Band minimum with Rashba spin–orbit coupling, in a hexagonal lattice with plane group p3m1

A spin-½ particle in the infinite plane has H = p² + p₁σy − p₂σx + V, where p₁ and p₂ are the components of −i∇ along ∇x and across it (on the side of ∇y), and

V = −0.3 C₁ − 0.1 C₂
C₁ = sin x − sin y − sin(x − y)
C₂ = cos(3x − 2y) + cos(3x − y) + cos(2x − 3y) + cos(2x + y) + cos(x − 3y) + cos(x + 2y)

The coordinates are the phases bᵢ·r of the cell's reciprocal basis, so ∇² = ∂x² + ∂x∂y + ∂y², with energies in units of ħ²b₁²/2m. Reciprocal vectors G = (h, j) have integer entries, and |G|² = h² + hj + j². Bound its least energy E₁ over all Bloch vectors.

Bounds are rounded outwards (lower ones down, upper ones up), and squared distances are rounded up. Percentages come from the printed numbers.

Term by term V ≥ −(0.3×3 + 0.1×6) = −1.5, and subdividing the cell proves V ≥ v = −0.839. First bound E₀, the least energy of p² + V, whose eigenfunction is positive and so fully symmetric.

function | t = p² | mean square
f₁ = 1 | 0 | 1
f₂ = cos x + cos y + cos(x − y) | 1 | 3/2
f₃ = sin x − sin y − sin(x − y) | 1 | 3/2
f₄ = cos(2x − y) + cos(x − 2y) + cos(x + y) | 3 | 3/2
f₅ = cos 2x + cos 2y + cos(2x − 2y) | 4 | 3/2
f₆ = sin 2x − sin 2y − sin(2x − 2y) | 4 | 3/2
f₇ = cos(3x − 2y) + cos(3x − y) + cos(2x − 3y) + cos(2x + y) + cos(x − 3y) + cos(x + 2y) | 7 | 3
f₈ = sin(3x − 2y) − sin(3x − y) + sin(2x − 3y) − sin(2x + y) − sin(x − 3y) + sin(x + 2y) | 7 | 3
f₉ = sin 3x − sin 3y − sin(3x − 3y) | 9 | 3/2
f₁₀ = sin(4x − 3y) − sin(4x − y) + sin(3x − 4y) − sin(3x + y) − sin(x − 4y) + sin(x + 3y) | 13 | 3

C₁f₁ = f₃
C₂f₁ = f₇
Vf₁ = −0.3 f₃ − 0.1 f₇
C₁f₃ = (3/2) f₁ − f₂ + f₄ − (1/2) f₅
C₂f₃ = f₆ + (1/2) f₈ − f₉ − (1/2) f₁₀
Vf₃ = −0.45 f₁ + 0.3 f₂ − 0.3 f₄ + 0.15 f₅ − 0.1 f₆ − 0.05 f₈ + 0.1 f₉ + 0.05 f₁₀

Orthogonal to f₁ and f₃, p² + V ≥ t + v ≥ 1 − 0.839 = 0.161. So E = −0.166 is a lower bound if the Schur complement of p² + V − E on f₁ and f₃ is nonnegative. Each other function lowers that by at most the product of its couplings over t + v − E, which leaves [[a, b], [b, c]], with
a = 0.166 − 0.03/6.327 ≥ 0.1612
c = 1.749 − 0.135/0.327 − 0.135/2.327 − 0.04875/3.327 − 0.0075/6.327 − 0.015/8.327 − 0.0075/12.327 ≥ 1.2598
b = −0.45
As a > 0 and ac ≥ b², E₀ ≥ −0.166. From above, f₁ + u f₃ has energy (−0.9 u + 1.5 u²)/(1 + 1.5 u²), and u = 0.27 gives E₀ ≤ −0.120. More functions give −0.1361 ≤ E₀ ≤ −0.1360.

Without V the least energy is min [p² − |p|] = −0.25, so E₁ ≥ −1.089. Multiplying the minimizing spinor plane wave by that eigenfunction gives E₁ ≤ E₀ − 0.25 ≤ −0.386. Completing squares, H = (p₁ + 0.5σy)² + (p₂ − 0.5σx)² − 0.5 + V. A gauge field, even a matrix one, can't bring the kinetic energy below that of the spinor's modulus, so this diamagnetic inequality gives E₁ ≥ E₀ − 0.5 ≥ −0.637. Or give a share s of p² to the spin terms and the rest to V, and add the two parts' least energies. These rows include the best of s = 0.1, 0.2, …, 0.9:

s | spin part ≥ | lattice part ≥ | E₁ ≥
0.5 | −0.500 | −0.246 | −0.746
0.7 | −0.358 | −0.338 | −0.696
0.9 | −0.278 | −0.490 | −0.768

V's symmetries, with the spin turned to match, and time reversal leave 1/12 of the zone, a triangle with corners Γ = (0, 0), M = (1/2, 0) and K = (1/3, 1/3). Keep 146 spinor waves, and use H ≥ p² − |p| − 0.839 on the rest, with |p| ≥ |G| − max |k|, in a Schur complement at energy 0.4, to get a lower matrix. Cut the domain into cells, and let μ be the lower matrix's least eigenvalue at k, which is at most the lowest band there. For any point c, μ − |k − c|² is concave in k, so its least value at the corners bounds the whole cell. With rounded entries, eight triangles give E₁ ≥ −0.487:

corners | μ there | c | squared distance to c | least difference
Γ, (1/4, 0), (1/6, 1/6) | −0.395, −0.437, −0.449 | (0.14, 0.13) | 0.055, 0.015, 0.004 | −0.453
(1/6, 1/6), (1/3, 1/12), (1/4, 1/4) | −0.449, −0.463, −0.475 | (0.27, 0.21) | 0.018, 0.013, 0.002 | −0.477
(1/4, 0), M, (1/6, 1/6) | −0.437, −0.465, −0.449 | (0.37, 0.07) | 0.028, 0.013, 0.032 | −0.481
(1/4, 1/4), (1/3, 1/12), (1/3, 5/24) | −0.475, −0.463, −0.478 | (0.32, 0.21) | 0.004, 0.015, 0.001 | −0.479
(1/4, 1/4), (1/3, 5/24), K | −0.475, −0.478, −0.484 | (0.32, 0.3) | 0.011, 0.008, 0.002 | −0.486
(1/3, 1/12), (5/12, 1/6), (1/3, 5/24) | −0.463, −0.477, −0.478 | (0.37, 0.19) | 0.017, 0.002, 0.002 | −0.480
(1/3, 1/12), M, (5/12, 1/6) | −0.463, −0.465, −0.477 | (0.42, 0.13) | 0.014, 0.013, 0.002 | −0.479
(1/3, 5/24), (5/12, 1/6), K | −0.478, −0.477, −0.484 | (0.36, 0.28) | 0.008, 0.010, 0.003 | −0.487

Ritz's value at K gives E₁ ≤ −0.483618. The slack is the distance to the best upper bound, as a share of E₀ − E₁ ≈ 0.348. Now bisect the worst cell repeatedly, each half keeping its parent's bound if that is better. Here the corner values and distances aren't rounded.

method | E₁ ≥ | slack | time
diamagnetic | −0.637 | 44% | –
sharing, s = 0.7 | −0.696 | 61% | –
one triangle | −0.529 | 13% | 21 ms
eight triangles | −0.4861 | 0.71% | 0.2 s
30 triangles | −0.483631 | 0.0037% | 0.9 s

So −0.483631 ≤ E₁ ≤ −0.483618. At Γ the band is at least −0.395, so the minimum isn't there. The spin terms gain between 1.39 and 1.40 times what they do without V. At other couplings:

spin–orbit terms times | E₀ − E₁ | without V | a near-best k
0.5 | [0.080, 0.081] | 0.063 | (0.15, 0.15)
1 | [0.347, 0.348] | 0.250 | (0.33, 0.33)
1.5 | [0.717, 0.718] | 0.563 | (0.16, 0.13)